Density-matrix bounds for CH₃GeH₂ as the Ge–C bond stretches, (5e, 5o)

The model geometry is Cs, with these bond lengths in Å: Ge–C 1.96; C–H1, C–H3 1.09; C–H2 1.10; Ge–H4, Ge–H5 1.55. Angles: H2–C–Ge 110°, H1–C–Ge 111°, H4–Ge–C 111°. Dihedrals: H2–C–Ge–H4 −61°, H1–C–Ge–H4 59°, H3–C–Ge–H4 179°. From there Ge–C is set to r = 1.7, 1.96, 2.4, 2.8, 3.3, 3.9 and 4.9 Å, the pieces moving rigidly. At each point H is the Coulomb Hamiltonian of 5 electrons in the 5 natural orbitals of a ²A′ CASSCF/def2-SVP solution, with 19 inner orbitals (13 a′, 6 a″) kept full. This finite model is defined by its integrals in double precision, and its lower bounds say nothing about the continuum.

Orbitals at 1.96 Å (Cs labels; main atomic weights):
1 (a′): σ(C–H2); C 2p 42%, H2 1s 41%
2 (a′): σ(Ge–C); C 2p 50%, Ge 4p 27%
3 (a′): on Ge; Ge 4p 77%, Ge 4s 15%
4 (a′): σ*(Ge–C); Ge 4p 34%, C 2p 20%, C 2s 18%, non-valence 10%
5 (a′): σ*(C–H2); H2 1s 46%, C 2p 36%

E(r) is H's lowest doublet eigenvalue, in millihartree (mEh) from −2115.816 hartree. The correlation energy will mean its depth below Φ, the high-spin determinant of these orbitals with most weight in that state. How do the lower bounds hold up along this path, and what do they prove about its shape?

Energy bounds are rounded outwards (lower ones down, upper ones up). The gaps and percentages that follow come from the printed numbers, and are rounded up where marked ≤.

⟨H⟩ is linear in the one- and two-electron density matrices (the moments), so its minimum under conditions that every state obeys is a lower bound, here certified in interval arithmetic. The minimizing moments are called the optimum. With annihilators a, occupations n = a†a and their total N, ⟨B†B⟩ ≥ 0 for any linear combination B of monomials aa (D), a†a† (Q) or a†a (G). For aaa (T1) or a†aa (T2), the three-electron terms cancel in ⟨B†B + BB†⟩ ≥ 0. With S_z = S = 1/2, the sum rules are ⟨X(N↑ − 3)⟩ = ⟨X(N↓ − 2)⟩ = ⟨XS₊⟩ = 0 for X = 1 or a†a.

Full CI gives the trial state Ψ (²A′), which is numerically exact, so the gaps below are the lower bounds' own slack.
r | natural occupations | weight of Φ | correlation energy | E ≤
1.7 Å | 1.99 1.98 1.00 0.02 0.01 | 0.98 | 31.2 | 4.106
1.96 Å | 1.98 1.98 1.00 0.02 0.02 | 0.98 | 34.7 | −34.194
2.4 Å | 1.98 1.95 1.00 0.05 0.02 | 0.96 | 43.6 | −8.277
2.8 Å | 1.98 1.87 1.00 0.12 0.02 | 0.92 | 56.7 | 28.684
3.3 Å | 1.98 1.80 1.00 0.20 0.02 | 0.83 | 66.9 | 58.422
3.9 Å | 1.98 1.92 1.00 0.08 0.02 | 0.95 | 35.5 | 59.513
4.9 Å | 1.98 1.92 1.00 0.08 0.02 | 0.95 | 35.4 | 59.034

Lower bounds, with each gap as a share of the correlation energy:
r | DQ | DQG | DQG+T1 | DQG+T1+T2
1.7 Å | −45.7 (160%) | 3.207 (2.9%) | 3.997 (0.35%) | 4.095 (0.035%)
1.96 Å | −88.1 (155%) | −35.208 (2.9%) | −34.330 (0.39%) | −34.209 (0.043%)
2.4 Å | −68.2 (137%) | −9.543 (2.9%) | −8.436 (0.36%) | −8.291 (0.032%)
2.8 Å | −47.0 (133%) | 27.258 (2.5%) | 28.545 (0.25%) | 28.677 (0.012%)
3.3 Å | −44.0 (153%) | 57.108 (2.0%) | 58.331 (0.14%) | 58.411 (0.016%)
3.9 Å | −0.2 (168%) | 59.357 (0.44%) | 59.507 (0.017%) | 59.512 (≤ 0.0029%)
4.9 Å | −35.4 (267%) | 59.012 (0.062%) | 59.033 (≤ 0.0029%) | 59.033 (≤ 0.0029%)
mean seconds | 0.1 | 0.2 | 0.4 | 2.2

Next is the DQG optimum, uncertified. An eigenvalue is the least value of a condition's mean square over B with coefficients of norm 1 (– if above −10⁻⁵).
r | DQG gap | largest difference from Ψ's occupations | T1 eigenvalue | T2 eigenvalue | gap closed by T1
1.7 Å | 0.899 | 0.0009 | −0.0011 | −0.0018 | 88%
1.96 Å | 1.014 | 0.0013 | −0.0014 | −0.0023 | 87%
2.4 Å | 1.266 | 0.0019 | −0.0020 | −0.0036 | 87%
2.8 Å | 1.426 | 0.0017 | −0.0027 | −0.0046 | 90%
3.3 Å | 1.314 | 0.0033 | −0.0037 | −0.0056 | 93%
3.9 Å | 0.156 | 0.0007 | −0.00081 | −0.0016 | 96%
4.9 Å | 0.022 | 0.0001 | −0.00052 | −0.0024 | 95%

At 1.96 Å, Ψ has the leading weights |22100⟩ 0.979, |20120⟩ 0.0051, |02102⟩ 0.0045 (digits are occupations of that point's natural orbitals, in order). The DQG optimum violates T1, for example on orbitals 1 [σ(C–H2)], 2 [σ(Ge–C)], 4 [σ*(Ge–C)] and 5 [σ*(C–H2)]. Take B₁ = a₄↑a₁↓a₁↑, B₂ = a₅↑a₁↓a₁↑ and B₃ = a₄↑a₂↓a₁↑ (braces are anticommutators).
rounded mean of | Ψ | DQG
{B₁†, B₁} = n₁↑n₁↓n₄↑ + (1−n₁↑)(1−n₁↓)(1−n₄↑) = 1 − n₁↑ − n₁↓ − n₄↑ + n₁↑n₁↓ + n₁↑n₄↑ + n₁↓n₄↑ | 0.01298 | 0.01212
{B₂†, B₂} = n₁↑n₁↓n₅↑ + (1−n₁↑)(1−n₁↓)(1−n₅↑) | 0.00353 | 0.00356
{B₃†, B₃} = n₁↑n₂↓n₄↑ + (1−n₁↑)(1−n₂↓)(1−n₄↑) | 0.00160 | 0.00134
{B₁†, B₂} = [n₁↑n₁↓ − (1−n₁↑)(1−n₁↓)]a†₄↑a₅↑ = −(1 − n₁↑ − n₁↓)a†₄↑a₅↑ | 0.00651 | 0.00678
{B₁†, B₃} = [n₁↑n₄↑ − (1−n₁↑)(1−n₄↑)]a†₁↓a₂↓ = −(1 − n₁↑ − n₄↑)a†₁↓a₂↓ | −0.00260 | −0.00302
{B₂†, B₃} = [n₁↑ + (1−n₁↑)]a†₁↓a†₅↑a₄↑a₂↓ = a†₁↓a†₅↑a₄↑a₂↓ | −0.00096 | −0.00057
For B = B₁ − B₂ + B₃, the last column gives ⟨B†B + BB†⟩ = 0.01212 + 0.00356 + 0.00134 − 2×0.00678 − 2×0.00302 + 2×0.00057 = −0.00144, against 0.00181 in Ψ. Alone, this 3×3 block gives E ≥ −35.161, closing 4.6% of the gap.

That optimum also violates T2, for example on orbitals 1 [σ(C–H2)], 4 [σ*(Ge–C)] and 5 [σ*(C–H2)]. Take B₁ = a†₅↓a₄↑a₁↑ and B₂ = a†₅↓a₅↑a₁↑.
rounded mean of | Ψ | DQG
{B₁†, B₁} = n₁↑n₄↑(1−n₅↓) + (1−n₁↑)(1−n₄↑)n₅↓ = n₅↓ + n₁↑n₄↑ − n₁↑n₅↓ − n₄↑n₅↓ | 0.0121 | 0.0114
{B₂†, B₂} = n₁↑n₅↑(1−n₅↓) + (1−n₁↑)(1−n₅↑)n₅↓ | 0.0024 | 0.0019
{B₁†, B₂} = [n₁↑(1−n₅↓) − (1−n₁↑)n₅↓]a†₄↑a₅↑ = (n₁↑ − n₅↓)a†₄↑a₅↑ | 0.0052 | 0.0053
In the last column the cross term's size exceeds the Cauchy–Schwarz limit √(0.0114×0.0019) = 0.0047. For B = B₁ − 2B₂, ⟨B†B + BB†⟩ = 0.0114 + 4×0.0019 − 4×0.0053 = −0.0022, against 0.0009 in Ψ. Alone, this 2×2 block gives E ≥ −35.172, closing 3.6% of the gap.

At 2.8 Å, where the DQG gap is largest in mEh, Ψ has the leading weights |22100⟩ 0.920, |20120⟩ 0.044, |20210⟩ 0.012. The DQG optimum violates T2, for example on orbitals 1 [σ(C–H2)], 2 [σ(Ge–C)], 4 [σ*(Ge–C)] and 5 [σ*(C–H2)]. Take B₁ = a†₂↓a₄↑a₁↑ and B₂ = a†₁↓a₅↑a₁↑.
rounded mean of | Ψ | DQG
{B₁†, B₁} = n₁↑(1−n₂↓)n₄↑ + (1−n₁↑)n₂↓(1−n₄↑) = n₂↓ − n₁↑n₂↓ + n₁↑n₄↑ − n₂↓n₄↑ | 0.0734 | 0.0721
{B₂†, B₂} = n₁↑(1−n₁↓)n₅↑ + (1−n₁↑)n₁↓(1−n₅↑) | 0.0006 | 0.0002
{B₁†, B₂} = −[n₁↑ + (1−n₁↑)]a†₁↓a†₄↑a₅↑a₂↓ = −a†₁↓a†₄↑a₅↑a₂↓ | 0.0052 | 0.0086
In the last column the cross term's size exceeds the Cauchy–Schwarz limit √(0.0721×0.0002) = 0.0038. For B = B₁ − 6B₂, ⟨B†B + BB†⟩ = 0.0721 + 36×0.0002 − 12×0.0086 = −0.0239, against 0.0326 in Ψ. Alone, this 2×2 block gives E ≥ 27.345, closing 6.1% of the gap.

That optimum also violates T1, for example on orbitals 1 [σ(C–H2)], 2 [σ(Ge–C)], 4 [σ*(Ge–C)] and 5 [σ*(C–H2)]. Take B₁ = a₄↑a₁↓a₁↑ and B₂ = a₅↑a₂↓a₁↑.
rounded mean of | Ψ | DQG
{B₁†, B₁} = n₁↑n₁↓n₄↑ + (1−n₁↑)(1−n₁↓)(1−n₄↑) = 1 − n₁↑ − n₁↓ − n₄↑ + n₁↑n₁↓ + n₁↑n₄↑ + n₁↓n₄↑ | 0.0747 | 0.0730
{B₂†, B₂} = n₁↑n₂↓n₅↑ + (1−n₁↑)(1−n₂↓)(1−n₅↑) | 0.0006 | 0.0002
{B₁†, B₂} = [n₁↑ + (1−n₁↑)]a†₁↓a†₄↑a₅↑a₂↓ = a†₁↓a†₄↑a₅↑a₂↓ | −0.0052 | −0.0086
In the last column the cross term's size exceeds the Cauchy–Schwarz limit √(0.0730×0.0002) = 0.0038. For B = B₁ + 6B₂, ⟨B†B + BB†⟩ = 0.0730 + 36×0.0002 − 12×0.0086 = −0.0230, against 0.0339 in Ψ. Alone, this 2×2 block gives E ≥ 27.316, closing 4.1% of the gap.

One point's lower bound and another's upper bound enclose E(4.9 Å) − E(1.96 Å), which the trial energies put at 93.228.
conditions | at least | at most | width over that
DQG | 59.012 − (−34.194) = 93.206 | 59.034 − (−35.208) = 94.242 | 1.1%
DQG+T1 | 59.033 − (−34.194) = 93.227 | 59.034 − (−34.330) = 93.364 | 0.15%
DQG+T1+T2 | 59.033 − (−34.194) = 93.227 | 59.034 − (−34.209) = 93.243 | 0.017%
DQG proves that 1.96 Å is the lowest of these points in this orbital space, whereas DQ cannot rule out 1.7 Å, 2.4 Å, 2.8 Å, 3.3 Å or 4.9 Å.